# Completing a square for each off-diagonal term: 5 electrons in 4 orbitals of the radical [CH2]CC#N with its C3–N bond stretched to 1.45 Å

The radical C₃H₄N (SMILES [CH2]CC#N, with its heavy atoms numbered from the left), with its C3–N bond stretched from 1.14 to 1.45 Å. We keep 5 electrons in 4 atom-centred combinations of ROHF/6-31G orbitals of the doublet, and freeze the other 24. They are 1 = s(N), 2 = p(C3), 3 = p(N), 4 = p(C1). Only the Coulomb integrals (pp|qq) and the larger exchange integrals (pq|pq) are kept, and the mean field of the others is included in h. Off-diagonal elements of h that are smaller than 20 millihartree are dropped.

H = Σ h_pq E_pq + ½ Σ (pq|rs) (E_pq E_rs − δ_qr E_ps), where E_pq = a†_p↑ a_q↑ + a†_p↓ a_q↓. It is defined by these rounded integrals, in units of 10 millihartree, with h_pq = h_qp and (pq|rs) = (qp|rs) = (rs|pq). Any others are zero.
h11 = −257, h22 = −149, h33 = −219, h44 = −105, h23 = −12, h24 = −5
(11|11) = 74, (11|22) = 28, (11|33) = 66, (11|44) = 14, (22|22) = 61, (22|33) = 32, (22|44) = 23, (33|33) = 70, (33|44) = 15, (44|44) = 56
(13|13) = 12

Proved bounds are rounded outwards, the gaps between them come from the printed numbers, and a number after “at most” is rounded up. Means, estimates and other approximate numbers below are rounded one at a time, so a list of them can miss its exact total in the last digit, and one that shows as zero may just be small. The bounds and gains that are used to compare choices come from unrounded coefficients, so a proof with rounded ones can differ from them. Choices that are combined are tuned again together, so their gains do not simply add.

The aim is to bound the lowest energy E with three up and two down electrons from below, by using the Cauchy–Schwarz inequality to trade every term that moves electrons for terms that only count them.

## A trial state

H is small enough to diagonalize numerically, so we use the ground state and its energy to choose a short trial state, allowing up to nine configurations and 30 determinants in all. For an upper bound, mix these configurations, where |2↑↓↑⟩ means a†_1↑ a†_1↓ a†_2↑ a†_3↓ a†_4↑ acting on the vacuum, and so on:
φ1 = |2↑↓↑⟩ − |2↓↑↑⟩
φ2 = |202↑⟩
φ3 = |220↑⟩
φ4 = |20↑2⟩
φ5 = |22↑0⟩
φ6 = |2↑20⟩
φ7 = |2↑02⟩
φ8 = |022↑⟩
The determinant |2↑↓↑⟩ has the energy −2·257 − 149 − 219 − 105 + 74 + 2·28 + 2·66 + 2·14 + 32 + 23 + 15 − 12 = −639. By the Slater–Condon rules, the lower triangle of ⟨φi|H + 639|φj⟩ is
φ1: 0
φ2: −24, 24
φ3: −24, 0, 43
φ4: 5, 0, 0, 32
φ5: 5, 0, 0, 0, 39
φ6: 0, −5, 0, 0, 12, 42
φ7: 0, 0, 5, −12, 0, 0, 54
φ8: 0, 0, 12, 0, 0, 0, 0, 133
Take ψ = 50 φ1 + 32 φ2 + 22 φ3 − 6 φ4 − 6 φ5 + 4 φ6 − 3 φ7 − 2 φ8. Then ⟨ψ|H + 639|ψ⟩ = −89970 and ⟨ψ|ψ⟩ = 6609, so E ≤ −639 − 89970/6609 ≤ −652.61.

## The terms to pay for

Write a1 = a_1↑ and b1 = a_1↓, x1 = a1†a1 and y1 = b1†b1 for their occupations, x1′ = 1 − x1, and so on. Let D be the part of H that is diagonal in these occupations. Measured from −639, D has the values
|2↓↑↑⟩ 0, |2↑↓↑⟩ 0, |2↑↑↓⟩ 0, |202↑⟩ 24, |20↑2⟩ 32, |22↑0⟩ 39, |↓↑2↑⟩ 39, |↑↓2↑⟩ 39, |↑↑2↓⟩ 39, |2↑20⟩ 42, |220↑⟩ 43, |2↑02⟩ 54, |↑022⟩ 68, |↑2↑↓⟩ 70, |↑↓↑2⟩ 78, |↑220⟩ 81, |↓2↑↑⟩ 82, |↑2↓↑⟩ 82, |↓↑↑2⟩ 90, |↑↑↓2⟩ 90, |022↑⟩ 133, |0↑22⟩ 138, |↑202⟩ 167, |02↑2⟩ 215

The amplitude of a single hop can depend on the other occupations. Wherever the hop can act, we can rewrite it by using x + x′ = 1 and the fixed numbers of electrons: the x′ add up to 1 and the y add up to 2. We choose the form whose pieces will be cheapest, which usually means factors that are rarely 1 in ψ:
a3†a2: −12 becomes −12 y3′ − 12 y3
b3†b2: −12 becomes −12 x1′ − 12 x2′ − 12 x3′ − 12 x4′
a4†a2: −5 becomes −5 y1′ − 5 y1
b4†b2: −5 becomes −5 y1′ − 5 y1

The rest of H is then Σ t (X + X†), with these terms.

| term | X | t | 2t ⟨X⟩ in ψ |
| --- | --- | --- | --- |
| 1 | a1†b3†b1a3 | 12 | 0.00 |
| 2 | a3†b3†b1a1 | 12 | −0.16 |
| 3 | y3a3†a2 | −12 | −5.81 |
| 4 | y3′a3†a2 | −12 | −4.06 |
| 5 | x1′b3†b2 | −12 | 0.00 |
| 6 | x2′b3†b2 | −12 | −5.81 |
| 7 | x3′b3†b2 | −12 | −3.99 |
| 8 | x4′b3†b2 | −12 | −0.09 |
| 9 | y1a4†a2 | −5 | −0.65 |
| 10 | y1′a4†a2 | −5 | 0.00 |
| 11 | y1b4†b2 | −5 | −0.55 |
| 12 | y1′b4†b2 | −5 | 0.00 |

## Choosing how to factor each term

If X = ±A†B, and α and β are positive with αβ ≥ t², then
α A†A + β B†B + t (X + X†) = (αA ± tB)†(αA ± tB)/α + (β − t²/α) B†B ≥ 0.
So the term can be traded for −α A†A − β B†B, which is diagonal. In a state where these two have the means p and q, the best ratio is α/β = q/p, and the trade costs 2|t| √(pq). We want the factoring with the smallest pq, among those with at most two fermion operators in each factor. To estimate p and q, use ψ, adding 0.001 to the probability of every determinant, without normalizing again, so that none is free.

Term 2, a3†b3†b1a1:
(b3a3)†(b1a1): ⟨x3y3⟩ ≈ 0.167 and ⟨x1y1⟩ ≈ 1.008, which costs about 9.85
−(b1†a3)†(b3†a1): ⟨x3y1′⟩ ≈ 0.0096 and ⟨x1y3′⟩ ≈ 0.4728, which costs about 1.62
(a1†a3)†(b3†b1): ⟨x1′x3⟩ ≈ 0.0066 and ⟨y1y3′⟩ ≈ 0.4718, which costs about 1.34
(b1†b3)†(a3†a1): ⟨y1′y3⟩ ≈ 0.0086 and ⟨x1x3′⟩ ≈ 0.4589, which costs about 1.51
−(a1†b3)†(a3†b1): ⟨x1′y3⟩ ≈ 0.0036 and ⟨x3′y1⟩ ≈ 0.4559, which costs about 0.97
(a1†b1†)†(a3†b3†): ⟨x1′y1′⟩ ≈ 0.0036 and ⟨x3′y3′⟩ ≈ 0.0776, which costs about 0.40
Take (a1†b1†)†(a3†b3†).

Term 3, y3a3†a2:
(b3a3)†(b3a2): ⟨x3y3⟩ ≈ 0.1670 and ⟨x2y3⟩ ≈ 0.3903, which costs about 6.13
−(a2†b3)†(a3†b3): ⟨x2′y3⟩ ≈ 0.158 and ⟨x3′y3⟩ ≈ 0.381, which costs about 5.89
(y3)†(a3†a2): ⟨y3⟩ ≈ 0.548 and ⟨x2x3′⟩ ≈ 0.459, which costs about 12.04
(a2†a3)†(y3): ⟨x2′x3⟩ ≈ 0.5447 and ⟨y3⟩ ≈ 0.5482, which costs about 13.11
Take −(a2†b3)†(a3†b3).

Term 6, x2′b3†b2:
(a2†b3)†(a2†b2): ⟨x2′y3⟩ ≈ 0.158 and ⟨x2′y2⟩ ≈ 0.381, which costs about 5.89
−(a2†b2†)†(a2†b3†): ⟨x2′y2′⟩ ≈ 0.163 and ⟨x2′y3′⟩ ≈ 0.387, which costs about 6.03
(x2′)†(b3†b2): ⟨x2′⟩ ≈ 0.545 and ⟨y2y3′⟩ ≈ 0.465, which costs about 12.08
(b2†b3)†(x2′): ⟨y2′y3⟩ ≈ 0.5436 and ⟨x2′⟩ ≈ 0.5447, which costs about 13.06
Take (a2†b3)†(a2†b2).

Term 8, x4′b3†b2:
(a4†b3)†(a4†b2): ⟨x4′y3⟩ ≈ 0.0054 and ⟨x4′y2⟩ ≈ 0.0084, which costs about 0.16
−(a4†b2†)†(a4†b3†): ⟨x4′y2′⟩ ≈ 0.0054 and ⟨x4′y3′⟩ ≈ 0.0084, which costs about 0.16
(x4′)†(b3†b2): ⟨x4′⟩ ≈ 0.0139 and ⟨y2y3′⟩ ≈ 0.4650, which costs about 1.93
(b2†b3)†(x4′): ⟨y2′y3⟩ ≈ 0.54363 and ⟨x4′⟩ ≈ 0.01387, which costs about 2.08
Take (a4†b3)†(a4†b2).

Term 9, y1a4†a2:
(b1a4)†(b1a2): ⟨x4y1⟩ ≈ 1.001 and ⟨x2y1⟩ ≈ 0.470, which costs about 6.86
−(a2†b1)†(a4†b1): ⟨x2′y1⟩ ≈ 0.542 and ⟨x4′y1⟩ ≈ 0.011, which costs about 0.77
(y1)†(a4†a2): ⟨y1⟩ ≈ 1.01139 and ⟨x2x4′⟩ ≈ 0.01387, which costs about 1.18
(a2†a4)†(y1): ⟨x2′x4⟩ ≈ 0.545 and ⟨y1⟩ ≈ 1.011, which costs about 7.42
Take −(a2†b1)†(a4†b1).

## Balancing the squares

Factor the other terms by the same rule. The bound will be the lowest value of what is left of D, so no determinant may be lowered too far. Each proof is tuned with a small margin for rounding and a slight preference for small α and β, which can lower its bound a little. With the ratios that suit ψ, |2↑↑↓⟩ would be left at about −68.0. Shifting the ratios numerically, to make the lowest value as high as possible, gives these.

| term | t | X | α A†A | β B†B | slack in ψ |
| --- | --- | --- | --- | --- | --- |
| 1 | 12 | (a3†b1†)†(a1†b3†) | 12 x3′y1′ | 12 x1′y3′ | 0.00 |
| 2 | 12 | (a1†b1†)†(a3†b3†) | 143 x1′y1′ | 1.01 x3′y3′ | 0.00 |
| 3 | −12 | −(a2†b3)†(a3†b3) | 14.5 x2′y3 | 9.94 x3′y3 | 0.20 |
| 4 | −12 | −(a2†b3†)†(a3†b3†) | 4.27 x2′y3′ | 33.8 x3′y3′ | 0.10 |
| 5 | −12 | −(a1†b2†)†(a1†b3†) | 7 x1′y2′ | 20.6 x1′y3′ | 0.00 |
| 6 | −12 | (a2†b3)†(a2†b2) | 22.9 x2′y3 | 6.29 x2′y2 | 0.12 |
| 7 | −12 | (a3†b3)†(a3†b2) | 6.73 x3′y3 | 21.4 x3′y2 | 0.12 |
| 8 | −12 | (a4†b3)†(a4†b2) | 12 x4′y3 | 12 x4′y2 | 0.01 |
| 9 | −5 | −(a2†b1)†(a4†b1) | 2.94 x2′y1 | 8.53 x4′y1 | 1.00 |
| 10 | −5 | −(a2†b1†)†(a4†b1†) | 5 x2′y1′ | 5 x4′y1′ | 0.00 |
| 11 | −5 | (b4b1)†(b2b1) | 8.02 y1y4 | 3.12 y1y2 | 0.93 |
| 12 | −5 | −(b1†b2†)†(b1†b4†) | 4.11 y1′y2′ | 6.09 y1′y4′ | 0.00 |

What is left of D is
|2↓↑↑⟩ −16.62, |2↑↓↑⟩ −16.67, |2↑↑↓⟩ −16.55, |202↑⟩ −16.34, |20↑2⟩ 16.77, |22↑0⟩ 15.35, |↓↑2↑⟩ 32, |↑↓2↑⟩ −15.78, |↑↑2↓⟩ 17.89, |2↑20⟩ 21.47, |220↑⟩ −16.33, |2↑02⟩ 11.17, |↑022⟩ 21.49, |↑2↑↓⟩ 53, |↑↓↑2⟩ 62.44, |↑220⟩ 45.91, |↓2↑↑⟩ 46.28, |↑2↓↑⟩ 25.84, |↓↑↑2⟩ 42.38, |↑↑↓2⟩ 57.22, |022↑⟩ −16.09, |0↑22⟩ −16.11, |↑202⟩ 98.79, |02↑2⟩ 39.4
Its lowest value gives E ≥ −639 − 16.67 = −655.67. That is at most 3.06 below the upper bound. The slacks in the table account for 2.48, and determinants that are left above the lowest for 0.58.

## Looking for better squares

No ratios can do much better with these squares, because they can't rule out a mixture of determinants with about these probabilities, in which the terms lower the energy by as much as the squares allow:
|2↓↑↑⟩ 0.447, |2↑↓↑⟩ 0.180, |2↑↑↓⟩ 0.195, |202↑⟩ 0.121, |220↑⟩ 0.056, |022↑⟩ 0.00025, |0↑22⟩ 0.00013, |02↑2⟩ 0.0000027
These are rounded, and any under 0.000001 are left out, so they may not add up to exactly 1.

A new square can help only if it rules that mixture out.
- Another factoring can help only if its pq is smaller for the mixture.
- Putting 1 = a†a + aa† between A† and B, for any spin orbital, gives factors with one more fermion operator, which lower fewer determinants.
- A square of two products lets its term lower the energy, whatever its sign in ψ. If the term doesn't really lower the energy, add a third product that cancels the other two on ψ. Its cross terms change other terms' coefficients.

For each term, we scan all the other factorings, and all the ways to insert 1 just once in its present factoring, to find which cost least for the mixture. We also scan the terms' factors for a third product that cancels well. The candidates are the most promising few of each kind, judged by their costs and by the terms' signs in ψ.

With the best unrounded ratios, the squares so far give about −655.55. Here are the candidates that the scan picks, with costs from the unrounded probabilities, and each with the rise from that when all the ratios are balanced again (computed, not proved).
1. Insert y4 + y4′ in term 2, for (a1†b1†b4)†(a3†b3†b4) + (a1†b1†b4†)†(a3†b3†b4†). Its cost for the mixture goes from 0.11 to 0.09. Rise: 0.00.
2. Factor some of term 6 as −(a2†b2†)†(a2†b3†). Its cost for the mixture goes from 5.59 to 5.59. Rise: 0.00.
3. Factor some of term 7 as −(a3†b2†)†(a3†b3†). Its cost for the mixture goes from 2.41 to 2.41. Rise: 0.00.
4. Insert y4 + y4′ in term 9, for −(a2†b4b1)†(a4†b4b1) − (a2†b4†b1)†(a4†b4†b1). Its cost for the mixture goes from 3.33 to 0.00. Rise: 2.26.
5. Insert x4 + x4′ in term 11, for (b4b1a4)†(b2b1a4) + (a4†b4b1)†(a4†b2b1). Its cost for the mixture goes from 3.13 to 0.00. Rise: 2.14.
We add them in turn, largest rise first, and keep up to four that each gain more than 0.03 plus 6% of the gap to the upper bound, both alone and on top of those already kept. If together they close less than 15% of that gap, we keep none.
Take candidates 4 and 5, for a bound of about −652.69.

We scan again, and try five candidates, but none raises the bound by as much as 0.01 (computed, not proved).

## The improved proof

| term | t | X | α A†A | β B†B | slack in ψ |
| --- | --- | --- | --- | --- | --- |
| 1 | 12 | (a3†b1†)†(a1†b3†) | 12 x3′y1′ | 12 x1′y3′ | 0.00 |
| 2 | 12 | (a1†b1†)†(a3†b3†) | 140 x1′y1′ | 1.03 x3′y3′ | 0.00 |
| 3 | −12 | −(a2†b3)†(a3†b3) | 17.6 x2′y3 | 8.19 x3′y3 | 0.01 |
| 4 | −12 | −(a2†b3†)†(a3†b3†) | 5 x2′y3′ | 28.8 x3′y3′ | 0.01 |
| 5 | −12 | −(a1†b2†)†(a1†b3†) | 5.67 x1′y2′ | 25.4 x1′y3′ | 0.00 |
| 6 | −12 | (a2†b3)†(a2†b2) | 19.3 x2′y3 | 7.47 x2′y2 | 0.01 |
| 7 | −12 | (a3†b3)†(a3†b2) | 5.56 x3′y3 | 25.9 x3′y2 | 0.01 |
| 8 | −12 | (a4†b3)†(a4†b2) | 16 x4′y3 | 9 x4′y2 | 0.00 |
| 9 | −5 | −(a2†b4b1)†(a4†b4b1) | 3.33 x2′y1y4 | 7.52 x4′y1y4 | 0.02 |
| 9 | −5 | −(a2†b4†b1)†(a4†b4†b1) | 0.65 x2′y1y4′ | 39 x4′y1y4′ | 0.01 |
| 10 | −5 | −(a2†b1†)†(a4†b1†) | 2.81 x2′y1′ | 8.9 x4′y1′ | 0.00 |
| 11 | −5 | (b4b1a4)†(b2b1a4) | 37 x4y1y4 | 0.68 x4y1y2 | 0.01 |
| 11 | −5 | (a4†b4b1)†(a4†b2b1) | 6.18 x4′y1y4 | 4.05 x4′y1y2 | 0.02 |
| 12 | −5 | −(b1†b2†)†(b1†b4†) | 4.68 y1′y2′ | 5.35 y1′y4′ | 0.00 |

What is left of D is
|2↓↑↑⟩ −13.8, |2↑↓↑⟩ −13.75, |2↑↑↓⟩ −13.7, |202↑⟩ −13.55, |20↑2⟩ −13.33, |22↑0⟩ −13.05, |↓↑2↑⟩ 33.33, |↑↓2↑⟩ −13.53, |↑↑2↓⟩ 9.42, |2↑20⟩ −13, |220↑⟩ −13.41, |2↑02⟩ −12.83, |↑022⟩ 23.61, |↑2↑↓⟩ 52.1, |↑↓↑2⟩ 62.72, |↑220⟩ 41.75, |↓2↑↑⟩ 43.92, |↑2↓↑⟩ 25, |↓↑↑2⟩ 9.93, |↑↑↓2⟩ 59.57, |022↑⟩ −12.35, |0↑22⟩ −12.35, |↑202⟩ 99.27, |02↑2⟩ 37.6
Its lowest value gives E ≥ −639 − 13.8 = −652.8. That is at most 0.19 below the upper bound. The slacks in the table account for 0.10, and determinants that are left above the lowest for 0.10. Rounding accounts for the remaining −0.01.

## Result

So −652.80 ≤ E ≤ −652.61 is proved for this Hamiltonian. The window is 0.19 wide (about 1.9 millihartree), against the 13.61 by which the upper bound lies below the lowest determinant. Diagonalizing in floating point gives E ≈ −652.69, which isn't part of the proof.

# The same method for 5 electrons in 4 orbitals of the radical [CH2]CC#N

The radical C₃H₄N (SMILES [CH2]CC#N, with its heavy atoms numbered from the left). Bond lengths in Å: C3–N 1.14. We keep 5 electrons in 4 atom-centred combinations of ROHF/6-31G orbitals of the doublet, and freeze the other 24. They are 1 = sp(N), 2 = p(C3), 3 = p(N), 4 = p(C1). Only the Coulomb integrals (pp|qq) and the larger exchange integrals (pq|pq) are kept, and the mean field of the others is included in h. Off-diagonal elements of h that are smaller than 20 millihartree are dropped.

H = Σ h_pq E_pq + ½ Σ (pq|rs) (E_pq E_rs − δ_qr E_ps), where E_pq = a†_p↑ a_q↑ + a†_p↓ a_q↓. It is defined by these rounded integrals, in units of 10 millihartree, with h_pq = h_qp and (pq|rs) = (qp|rs) = (rs|pq). Any others are zero.
h11 = −248, h22 = −163, h33 = −226, h44 = −107, h23 = −21, h24 = −5
(11|11) = 77, (11|22) = 32, (11|33) = 66, (11|44) = 15, (22|22) = 64, (22|33) = 38, (22|44) = 23, (33|33) = 75, (33|44) = 16, (44|44) = 56
(13|13) = 10

The aim is to bound the lowest energy E with three up and two down electrons from below, by using the Cauchy–Schwarz inequality to trade every term that moves electrons for terms that only count them.

## A trial state

H is small enough to diagonalize numerically, so we use the ground state and its energy to choose a short trial state, allowing up to nine configurations and 30 determinants in all. For an upper bound, mix these configurations, where |2↑↓↑⟩ means a†_1↑ a†_1↓ a†_2↑ a†_3↓ a†_4↑ acting on the vacuum, and so on:
φ1 = |2↑↓↑⟩ − |2↓↑↑⟩
φ2 = |202↑⟩
φ3 = |220↑⟩
φ4 = |20↑2⟩
φ5 = |22↑0⟩
φ6 = |2↑20⟩
φ7 = |2↑02⟩
φ8 = |022↑⟩
The determinant |2↑↓↑⟩ has the energy −2·248 − 163 − 226 − 107 + 77 + 2·32 + 2·66 + 2·15 + 38 + 23 + 16 − 10 = −622. By the Slater–Condon rules, the lower triangle of ⟨φi|H + 622|φj⟩ is
φ1: 0
φ2: −42, 25
φ3: −42, 0, 38
φ4: 5, 0, 0, 33
φ5: 5, 0, 0, 0, 41
φ6: 0, −5, 0, 0, 21, 47
φ7: 0, 0, 5, −21, 0, 0, 52
φ8: 0, 0, 10, 0, 0, 0, 0, 106
Take ψ = 50 φ1 + 39 φ2 + 31 φ3 − 5 φ4 − 5 φ5 + 4 φ6 − 3 φ7 − 2 φ8. Then ⟨ψ|H + 622|ψ⟩ = −226163 and ⟨ψ|ψ⟩ = 7561, so E ≤ −622 − 226163/7561 ≤ −651.91.

## The terms to pay for

Measured from −622, D has the values
|2↓↑↑⟩ 0, |2↑↓↑⟩ 0, |2↑↑↓⟩ 0, |202↑⟩ 25, |↓↑2↑⟩ 27, |↑↓2↑⟩ 27, |↑↑2↓⟩ 27, |20↑2⟩ 33, |220↑⟩ 38, |22↑0⟩ 41, |2↑20⟩ 47, |↑2↑↓⟩ 52, |2↑02⟩ 52, |↑022⟩ 55, |↑↓↑2⟩ 61, |↓2↑↑⟩ 62, |↑2↓↑⟩ 62, |↓↑↑2⟩ 71, |↑↑↓2⟩ 71, |↑220⟩ 73, |022↑⟩ 106, |0↑22⟩ 110, |↑202⟩ 140, |02↑2⟩ 176

The amplitude of a single hop can depend on the other occupations. Wherever the hop can act, we can rewrite it by using x + x′ = 1 and the fixed numbers of electrons: the x′ add up to 1 and the y add up to 2. We choose the form whose pieces will be cheapest, which usually means factors that are rarely 1 in ψ:
a3†a2: −21 becomes −21 y3′ − 21 y3
b3†b2: −21 becomes −21 x1′ − 21 x2′ − 21 x3′ − 21 x4′
a4†a2: −5 becomes −5 y1′ − 5 y1
b4†b2: −5 becomes −5 y1′ − 5 y1

The rest of H is then Σ t (X + X†), with these terms.

| term | X | t | 2t ⟨X⟩ in ψ |
| --- | --- | --- | --- |
| 1 | a1†b3†b1a3 | 10 | 0.00 |
| 2 | a3†b3†b1a1 | 10 | −0.16 |
| 3 | y3a3†a2 | −21 | −10.83 |
| 4 | y3′a3†a2 | −21 | −8.69 |
| 5 | x1′b3†b2 | −21 | 0.00 |
| 6 | x2′b3†b2 | −21 | −10.83 |
| 7 | x3′b3†b2 | −21 | −8.61 |
| 8 | x4′b3†b2 | −21 | −0.11 |
| 9 | y1a4†a2 | −5 | −0.54 |
| 10 | y1′a4†a2 | −5 | 0.00 |
| 11 | y1b4†b2 | −5 | −0.45 |
| 12 | y1′b4†b2 | −5 | 0.00 |

## Choosing how to factor each term

Term 2, a3†b3†b1a1:
(b3a3)†(b1a1): ⟨x3y3⟩ ≈ 0.213 and ⟨x1y1⟩ ≈ 1.008, which costs about 9.27
−(b1†a3)†(b3†a1): ⟨x3y1′⟩ ≈ 0.0095 and ⟨x1y3′⟩ ≈ 0.4745, which costs about 1.34
(a1†a3)†(b3†b1): ⟨x1′x3⟩ ≈ 0.0065 and ⟨y1y3′⟩ ≈ 0.4735, which costs about 1.11
(b1†b3)†(a3†a1): ⟨y1′y3⟩ ≈ 0.0085 and ⟨x1x3′⟩ ≈ 0.4649, which costs about 1.26
−(a1†b3)†(a3†b1): ⟨x1′y3⟩ ≈ 0.00353 and ⟨x3′y1⟩ ≈ 0.46193, which costs about 0.81
(a1†b1†)†(a3†b3†): ⟨x1′y1′⟩ ≈ 0.0035 and ⟨x3′y3′⟩ ≈ 0.1313, which costs about 0.43
Take (a1†b1†)†(a3†b3†).

Term 3, y3a3†a2:
(b3a3)†(b3a2): ⟨x3y3⟩ ≈ 0.213 and ⟨x2y3⟩ ≈ 0.342, which costs about 11.34
−(a2†b3)†(a3†b3): ⟨x2′y3⟩ ≈ 0.204 and ⟨x3′y3⟩ ≈ 0.334, which costs about 10.96
(y3)†(a3†a2): ⟨y3⟩ ≈ 0.5465 and ⟨x2x3′⟩ ≈ 0.4649, which costs about 21.17
(a2†a3)†(y3): ⟨x2′x3⟩ ≈ 0.5411 and ⟨y3⟩ ≈ 0.5465, which costs about 22.84
Take −(a2†b3)†(a3†b3).

Term 6, x2′b3†b2:
(a2†b3)†(a2†b2): ⟨x2′y3⟩ ≈ 0.204 and ⟨x2′y2⟩ ≈ 0.334, which costs about 10.96
−(a2†b2†)†(a2†b3†): ⟨x2′y2′⟩ ≈ 0.20747 and ⟨x2′y3′⟩ ≈ 0.33695, which costs about 11.10
(x2′)†(b3†b2): ⟨x2′⟩ ≈ 0.541 and ⟨y2y3′⟩ ≈ 0.469, which costs about 21.16
(b2†b3)†(x2′): ⟨y2′y3⟩ ≈ 0.542 and ⟨x2′⟩ ≈ 0.541, which costs about 22.74
Take (a2†b3)†(a2†b2).

Term 8, x4′b3†b2:
(a4†b3)†(a4†b2): ⟨x4′y3⟩ ≈ 0.0051 and ⟨x4′y2⟩ ≈ 0.0063, which costs about 0.24
−(a4†b2†)†(a4†b3†): ⟨x4′y2′⟩ ≈ 0.0051 and ⟨x4′y3′⟩ ≈ 0.0063, which costs about 0.24
(x4′)†(b3†b2): ⟨x4′⟩ ≈ 0.0114 and ⟨y2y3′⟩ ≈ 0.4691, which costs about 3.07
(b2†b3)†(x4′): ⟨y2′y3⟩ ≈ 0.5419 and ⟨x4′⟩ ≈ 0.0114, which costs about 3.30
Take (a4†b3)†(a4†b2).

Term 9, y1a4†a2:
(b1a4)†(b1a2): ⟨x4y1⟩ ≈ 1.003 and ⟨x2y1⟩ ≈ 0.473, which costs about 6.89
−(a2†b1)†(a4†b1): ⟨x2′y1⟩ ≈ 0.5381 and ⟨x4′y1⟩ ≈ 0.0084, which costs about 0.67
(y1)†(a4†a2): ⟨y1⟩ ≈ 1.0115 and ⟨x2x4′⟩ ≈ 0.0114, which costs about 1.07
(a2†a4)†(y1): ⟨x2′x4⟩ ≈ 0.541 and ⟨y1⟩ ≈ 1.011, which costs about 7.40
Take −(a2†b1)†(a4†b1).

## Balancing the squares

Factor the other terms by the same rule. With the ratios that suit ψ, |2↑↑↓⟩ would be left at about −77.0. Shifting the ratios numerically, to make the lowest value as high as possible, gives these.

| term | t | X | α A†A | β B†B | slack in ψ |
| --- | --- | --- | --- | --- | --- |
| 1 | 10 | (a3†b1†)†(a1†b3†) | 10 x3′y1′ | 10 x1′y3′ | 0.00 |
| 2 | 10 | (a1†b1†)†(a3†b3†) | 109 x1′y1′ | 0.92 x3′y3′ | 0.01 |
| 3 | −21 | −(a2†b3)†(a3†b3) | 17.93 x2′y3 | 24.6 x3′y3 | 0.91 |
| 4 | −21 | −(a2†b3†)†(a3†b3†) | 14.7 x2′y3′ | 30 x3′y3′ | 0.06 |
| 5 | −21 | −(a1†b2†)†(a1†b3†) | 8.16 x1′y2′ | 54.1 x1′y3′ | 0.00 |
| 6 | −21 | (a2†b3)†(a2†b2) | 24.7 x2′y3 | 17.86 x2′y2 | 0.04 |
| 7 | −21 | (a3†b3)†(a3†b2) | 10.76 x3′y3 | 41 x3′y2 | 0.16 |
| 8 | −21 | (a4†b3)†(a4†b2) | 7.42 x4′y3 | 59.5 x4′y2 | 0.10 |
| 9 | −5 | −(a2†b1)†(a4†b1) | 1.63 x2′y1 | 15.4 x4′y1 | 0.42 |
| 10 | −5 | −(a2†b1†)†(a4†b1†) | 0.91 x2′y1′ | 27.7 x4′y1′ | 0.00 |
| 11 | −5 | (b4b1)†(b2b1) | 19.8 y1y4 | 1.27 y1y2 | 0.22 |
| 12 | −5 | −(b1†b2†)†(b1†b4†) | 27.1 y1′y2′ | 0.93 y1′y4′ | 0.00 |

What is left of D is
|2↓↑↑⟩ −35.46, |2↑↓↑⟩ −35.36, |2↑↑↓⟩ −35.2, |202↑⟩ −19.26, |↓↑2↑⟩ 18.84, |↑↓2↑⟩ −35.33, |↑↑2↓⟩ −35.22, |20↑2⟩ −3.13, |220↑⟩ −35.19, |22↑0⟩ −35.17, |2↑20⟩ 24.18, |↑2↑↓⟩ −35.2, |2↑02⟩ 1.28, |↑022⟩ −15.64, |↑↓↑2⟩ 27.53, |↓2↑↑⟩ −3.37, |↑2↓↑⟩ −25.29, |↓↑↑2⟩ −21.06, |↑↑↓2⟩ −1.46, |↑220⟩ −22.55, |022↑⟩ −3.93, |0↑22⟩ −34.26, |↑202⟩ 58.08, |02↑2⟩ 2.9
Its lowest value gives E ≥ −622 − 35.46 = −657.46. That is at most 5.55 below the upper bound. The slacks in the table account for 1.92, and determinants that are left above the lowest for 3.62. Rounding accounts for the remaining 0.01.

## Looking for better squares

No ratios can do much better with these squares, because they can't rule out a mixture of determinants with about these probabilities, in which the terms lower the energy by as much as the squares allow:
|2↓↑↑⟩ 0.164, |2↑↓↑⟩ 0.306, |2↑↑↓⟩ 0.016, |↑↓2↑⟩ 0.419, |↑↑2↓⟩ 0.014, |220↑⟩ 0.080, |22↑0⟩ 0.0016, |↑2↑↓⟩ 0.000081, |↑2↓↑⟩ 0.000013, |↓↑↑2⟩ 0.000053, |0↑22⟩ 0.00063
These are rounded, and any under 0.000001 are left out, so they may not add up to exactly 1.

With the best unrounded ratios, the squares so far give about −657.33. Here are the candidates that the scan picks, with costs from the unrounded probabilities, and each with the rise from that when all the ratios are balanced again (computed, not proved).
1. Insert y1 + y1′ in term 3, for −(a2†b3b1)†(a3†b3b1) − (a2†b1†b3)†(a3†b1†b3). Its cost for the mixture goes from 15.03 to 0.10. Rise: 4.23.
2. Factor some of term 5 as (a1†b3)†(a1†b2). Its cost for the mixture goes from 0.01 to 0.00. Rise: 0.00.
3. Factor some of term 6 as −(a2†b2†)†(a2†b3†). Its cost for the mixture goes from 20.76 to 0.00. Rise: 4.23.
4. Insert y2 + y2′ in term 6, for (a2†b2†b3)†(y2a2†). Its cost for the mixture goes from 20.76 to 0.00. Rise: 4.23.
5. Insert x2 + x2′ in term 12, for −(b1†b2†a2)†(b1†b4†a2) − (a2†b1†b2†)†(a2†b1†b4†). Its cost for the mixture goes from 0.77 to 0.00. Rise: 0.33.
Take candidate 3, for a bound of about −653.10.

What can't be ruled out now is a mixture of determinants with about these probabilities, in which the terms lower the energy by as much as the squares allow:
|2↓↑↑⟩ 0.351, |2↑↓↑⟩ 0.282, |2↑↑↓⟩ 0.052, |202↑⟩ 0.187, |220↑⟩ 0.125, |↑2↓↑⟩ 0.0000061, |022↑⟩ 0.00027, |0↑22⟩ 0.00042, |02↑2⟩ 0.000036
These are rounded, and any under 0.000001 are left out, so they may not add up to exactly 1.

With the best unrounded ratios, the squares so far give about −653.10. Here are the candidates that the scan picks, with costs from the unrounded probabilities, and each with the rise from that when all the ratios are balanced again (computed, not proved).
1. Factor some of term 1 as −(a3†b3)†(a1†b1). Its cost for the mixture goes from 0.00 to 0.00. Rise: 0.00.
2. Insert y4 + y4′ in term 2, for (a1†b1†b4)†(a3†b3†b4) + (a1†b1†b4†)†(a3†b3†b4†). Its cost for the mixture goes from 0.19 to 0.12. Rise: 0.01.
3. Factor some of term 7 as −(a3†b2†)†(a3†b3†). Its cost for the mixture goes from 7.91 to 7.90. Rise: 0.00.
4. Insert y4 + y4′ in term 9, for −(a2†b4b1)†(a4†b4b1) − (a2†b4†b1)†(a4†b4†b1). Its cost for the mixture goes from 1.68 to 0.00. Rise: 0.95.
5. Insert x4 + x4′ in term 11, for (b4b1a4)†(b2b1a4) + (a4†b4b1)†(a4†b2b1). Its cost for the mixture goes from 1.58 to 0.00. Rise: 0.84.
Take candidate 4, for a bound of about −652.15.
Adding candidate 5 as well gives about −652.07 (computed, not proved), but that gain is under our threshold.

We allow only two rounds, so we stop here.

## The improved proof

| term | t | X | α A†A | β B†B | slack in ψ |
| --- | --- | --- | --- | --- | --- |
| 1 | 10 | (a3†b1†)†(a1†b3†) | 11 x3′y1′ | 9.1 x1′y3′ | 0.00 |
| 2 | 10 | (a1†b1†)†(a3†b3†) | 120 x1′y1′ | 0.84 x3′y3′ | 0.01 |
| 3 | −21 | −(a2†b3)†(a3†b3) | 26.6 x2′y3 | 16.58 x3′y3 | 0.00 |
| 4 | −21 | −(a2†b3†)†(a3†b3†) | 13.01 x2′y3′ | 33.9 x3′y3′ | 0.00 |
| 5 | −21 | −(a1†b2†)†(a1†b3†) | 7.65 x1′y2′ | 57.7 x1′y3′ | 0.00 |
| 6 | −13 | (a2†b3)†(a2†b2) | 17.3 x2′y3 | 9.77 x2′y2 | 0.01 |
| 6 | −8 | −(a2†b2†)†(a2†b3†) | 10.6 x2′y2′ | 6.04 x2′y3′ | 0.06 |
| 7 | −21 | (a3†b3)†(a3†b2) | 13.66 x3′y3 | 32.3 x3′y2 | 0.01 |
| 8 | −21 | (a4†b3)†(a4†b2) | 24.7 x4′y3 | 17.86 x4′y2 | 0.00 |
| 9 | −5 | −(a2†b4b1)†(a4†b4b1) | 6.87 x2′y1y4 | 3.64 x4′y1y4 | 0.02 |
| 9 | −5 | −(a2†b4†b1)†(a4†b4†b1) | 0.49 x2′y1y4′ | 52 x4′y1y4′ | 0.01 |
| 10 | −5 | −(a2†b1†)†(a4†b1†) | 1.21 x2′y1′ | 20.8 x4′y1′ | 0.00 |
| 11 | −5 | (b4b1)†(b2b1) | 26.5 y1y4 | 0.95 y1y2 | 0.10 |
| 12 | −5 | −(b1†b2†)†(b1†b4†) | 11.5 y1′y2′ | 2.18 y1′y4′ | 0.00 |

What is left of D is
|2↓↑↑⟩ −30.26, |2↑↓↑⟩ −30.24, |2↑↑↓⟩ −30.14, |202↑⟩ −29.99, |↓↑2↑⟩ 19.35, |↑↓2↑⟩ −30.06, |↑↑2↓⟩ −30, |20↑2⟩ −30.02, |220↑⟩ −29.99, |22↑0⟩ −29.81, |2↑20⟩ −29.7, |↑2↑↓⟩ 13.34, |2↑02⟩ −9.24, |↑022⟩ −12.21, |↑↓↑2⟩ 30.97, |↓2↑↑⟩ −5.75, |↑2↓↑⟩ −13.72, |↓↑↑2⟩ −29.95, |↑↑↓2⟩ 18.26, |↑220⟩ 7.46, |022↑⟩ −16.18, |0↑22⟩ −29.15, |↑202⟩ 61.96, |02↑2⟩ −10.8
Its lowest value gives E ≥ −622 − 30.26 = −652.26. That is at most 0.35 below the upper bound. The slacks in the table account for 0.22, and determinants that are left above the lowest for 0.13.

## Result

So −652.26 ≤ E ≤ −651.91 is proved for this Hamiltonian. The window is 0.35 wide (about 3.5 millihartree), against the 29.91 by which the upper bound lies below the lowest determinant. Diagonalizing in floating point gives E ≈ −651.94, which isn't part of the proof.